Ground-state bootstrap of three coupled Kerr oscillators with one-photon driving

Bosonic modes a, b and c have, with no cut-off on the number of quanta,
  H = a†²a² + 2(a† + a) + b†²b² + 2(b† + b) + c†²c² + 2(c† + c) − 0.25(a†b + b†a) − 0.25(b†c + c†b) − 0.25(a†c + c†a).
Bound its lowest eigenvalue E₀ on both sides.

Bounds, including derived ones, are rounded outwards (lower ones down, upper ones up). Widths and growth factors come from the printed numbers, and keep two significant digits.

Means are taken in a ground state, averaged over (b, c) → (c, b), (a, b) → (b, a) and complex conjugation, so they are real. The equations of motion are
  [a, H] = 2a†a² − 0.25b − 0.25c + 2
  [b, H] = 2b†b² − 0.25a − 0.25c + 2
  [c, H] = 2c†c² − 0.25a − 0.25b + 2
Stationarity, ⟨[O, H]⟩ = 0, gives
  O = a: 2⟨a†a²⟩ − 0.25⟨b⟩ − 0.25⟨c⟩ + 2 = 0
  O = a²: 4⟨a†a³⟩ + 2⟨a²⟩ − 0.5⟨ab⟩ − 0.5⟨ac⟩ + 4⟨a⟩ = 0
  O = ab: 2⟨a†a²b⟩ + 2⟨b†ab²⟩ − 0.25⟨a²⟩ − 0.25⟨ac⟩ − 0.25⟨b²⟩ − 0.25⟨bc⟩ + 2⟨a⟩ + 2⟨b⟩ = 0
  O = b: 2⟨b†b²⟩ − 0.25⟨a⟩ − 0.25⟨c⟩ + 2 = 0
  O = c: 2⟨c†c²⟩ − 0.25⟨a⟩ − 0.25⟨b⟩ + 2 = 0
No operator lowers the ground energy, so ⟨O†[H, O]⟩ ≥ 0:
  O = a: −2⟨a†²a²⟩ + 0.25⟨b†a⟩ + 0.25⟨c†a⟩ − 2⟨a⟩ ≥ 0
  O = a†: 2⟨a†²a²⟩ + 4⟨a†a⟩ − 0.25⟨b†a⟩ − 0.25⟨c†a⟩ + 2⟨a⟩ ≥ 0
  O = a†a: 0.25⟨b†a⟩ + 0.25⟨c†a⟩ − 2⟨a⟩ ≥ 0
  O = a†b: 2⟨a†²b†a²b⟩ − 2⟨a†b†²ab²⟩ + 0.25⟨a†b†a²⟩ + 4⟨a†b†ab⟩ + 0.25⟨a†c†ab⟩ − 0.25⟨b†²ab⟩ − 0.25⟨b†c†ab⟩ − 2⟨b†²b²⟩ − 2⟨a†ab⟩ + 2⟨b†ab⟩ + 0.25⟨b†a⟩ + 0.25⟨c†b⟩ − 2⟨b⟩ ≥ 0

By themselves, squares O†O with O above degree 2 add nothing, since their leading terms can't cancel. They count in the rows that impose both ⟨O†O⟩ ≥ 0 and ⟨O†[H, O]⟩ ≥ 0. The table has the least and greatest ⟨H⟩ that the constraints allow, for all O up to a degree, from exactly checked semidefinite duals. The width between them is relative to 1.05, the best upper bound's gain over the best coherent state, whose energy is about −10.628.

constraints | free moments | lower | upper | width | seconds
squares only | 28 | −11.6776 | none | — | 0.05
both, degree 2 | 44 | −11.6776 | −11.413 | 0.25 | 0.2
both, degree 3 | 155 | −11.67609573 | −11.6760929 | 2.7×10⁻⁶ | 6

A trial state with 18 oscillator states a mode gives E₀ ≤ −11.67609482. With constraints left out at degree 3, each bound's distance from the opposite end of the best interval, [−11.67609573, −11.67609482], grows by the factor in brackets:

restriction | lower | upper
O above degree 2 only annihilates | −11.67702 (×1000) | −11.6678 (×2900)
O above degree 2 has at most one creation operator | −11.67652 (×470) | −11.6735 (×920)
no O above degree 2 mixes modes | −11.676132 (×41) | −11.67573 (×130)
⟨O†[H, O]⟩ ≥ 0 only to degree 2, stationarity kept | −11.676161 (×73) | −11.6742 (×670)
⟨O†O⟩ only to degree 2 | −11.67699 (×980) | −11.6674 (×3100)

With ⟨H⟩ at most the trial state's energy, the constraints bound other means, beside uncertified values.

mean of | certified at degree 3 | an optimum with squares only
a†a | [1.37229, 1.37230] | 1.37
a†²a² | [1.25477, 1.25478] | 1.25
a† + a | [−2.25272, −2.25271] | −2.25
a†² + a² | [1.97679, 1.97680] | 1.98
a†b + b†a | [2.56552, 2.56554] | 2.57
a†b† + ab | [2.49063, 2.49064] | 2.49
a†b†ab | [1.85142, 1.85144] | 1.85

The best coherent state, rounded to a = −1.1, b = −1.1 and c = −1.1, gives E₀ ≤ −10.622. The ratio ⟨a†²a²⟩/⟨a†a⟩² is in [0.6662, 0.6664], so the number distribution is narrower than Poisson's. The variance of a + a† is in [0.6466, 0.6467], below the vacuum's 1. The covariance of a†a and b†b is negative, in [−0.03179, −0.03173].